Frustrating spins 1/2 and 7/2 on a 6-site fragment of the face-centred cubic lattice

Sites 1, 2, 4, 5 have spin s = 1/2; sites 3, 6 have spin s = 7/2. H = Σ J Sᵢ·Sⱼ over 8 bonds:
J = 2 on 1–2, 2–4, 2–5
J = 1 on 1–3, 5–6
J = x on 2–3, 2–6, 3–6
As x rises from 0, bound the first point x* at which the ground state's total spin changes.

Bounds are rounded outwards (lower ones down, upper ones up), and the intercepts and slopes of the states' lines are rounded up. Percentages come from the printed bounds.

Write H = A + xB. For x ≤ 0, Lieb–Mattis applies to the sublattices {1,4,5} and {2,3,6}, of spins 3×1/2 = 3/2 and 1/2 + 2×7/2 = 15/2, so S = 6. Let E be the lowest energy with S = 6, and F that of the other 9 sectors. Certified diagonalization (<0.1 s) gives, at x = 0:
S | multiplets | energy ≥ | slope ⟨B⟩ ≤
2 | 16 | −6.277 | −10.543
3 | 16 | −6.330 | −6.259
4 | 16 | −6.395 | −0.694
5 | 16 | −6.469 | 6.090
6 | 15 | −6.549 | 14.045
7 | 11 | −5.268 | 14.848
8 | 5 | −0.658 | 14.463
9 | 1 | 4.999 | 15.751
The 2 sectors left out have energy ≥ −6.240.

Split B into solvable pieces, with S(…) summing spins:
  0.5 S(2,3,6)² ≥ 0.5×(1/2)×(3/2) = 0.375
Subtract the squares' s(s+1) terms, 0.5×0.75 + 1×15.75 = 16.125. So B ≥ 0.375 − 16.125 = −15.75. By Weyl, F ≥ −6.469 − 15.75x while E's state at x = 0 gives E ≤ −6.548 + 14.045x, so x* ≥ 0.079/29.795 ≥ 0.00265.

E and F are concave, so they lie above their chords and below their states' lines ⟨A⟩ + x⟨B⟩. The spin holds while one of E's lines is under F's chords, and has changed once one of F's lines is under E's chords. A coarse scan first finds the spin changed at x = 0.5, so start there.
x = 0.5: E ≥ −2.79 with line −2.679 − 0.219x, and F ≥ −13.721 (S = 0) with line −6.195 − 15.049x.
  −6.548 + 14.045x minus F's chord is −0.079 at 0 and 14.1955 at 0.5, so x* ≥ 0.5×0.079/14.2745 ≥ 0.0027.
  −6.195 − 15.049x minus E's chord is 0.354 at 0 and −10.9295 at 0.5, so x* ≤ 0.5×0.354/11.2835 ≤ 0.016.
x = 0.01: E ≥ −6.4088 with line −6.5484 + 13.9689x, and F ≥ −6.4078 (S = 5) with line −6.4677 + 6.0018x.
  [0, 0.01] is safe: at worst, at 0.01, −6.4087 < −6.4078.
  −6.5484 + 13.9689x minus F's chord is −0.000911 at 0.01 and 14.15705 at 0.5, so x* ≥ 0.01 + 0.49×0.000911/14.157961 ≥ 0.01003.
  −6.4677 + 6.0018x minus E's chord is 0.001118 at 0.01 and −0.6768 at 0.5, so x* ≤ 0.01 + 0.49×0.001118/0.677918 ≤ 0.01081.
x = 0.011: E ≥ −6.3949 with line −6.5483 + 13.9611x, and F ≥ −6.4025 (S = 4) with line −6.3937 − 0.7891x.
  −6.5484 + 13.9689x minus F's chord is −0.000911 at 0.01 and 0.0077579 at 0.011, so x* ≥ 0.01 + 0.001×0.000911/0.0086689 ≥ 0.01010.
  −6.4677 + 6.0018x minus E's chord is 0.001118 at 0.01 and −0.0067802 at 0.011, so x* ≤ 0.01 + 0.001×0.001118/0.0078982 ≤ 0.01015.

So 0.01010 ≤ x* ≤ 0.01015. The width is 0.50% of the lower end, and Weyl's bound reached 26% of that end. To first order in x, S = 5 would cross at (−6.469 + 6.549)/(14.045 − 6.09) ≈ 0.0101. Classical spins start to cant near 0.0148. Further diagonalization finds a ground state with S = 5 at x = 0.0102; S = 0 at x = 0.5, 1, 1.5, 2 and 3; S = 1 at x = 5 and 10.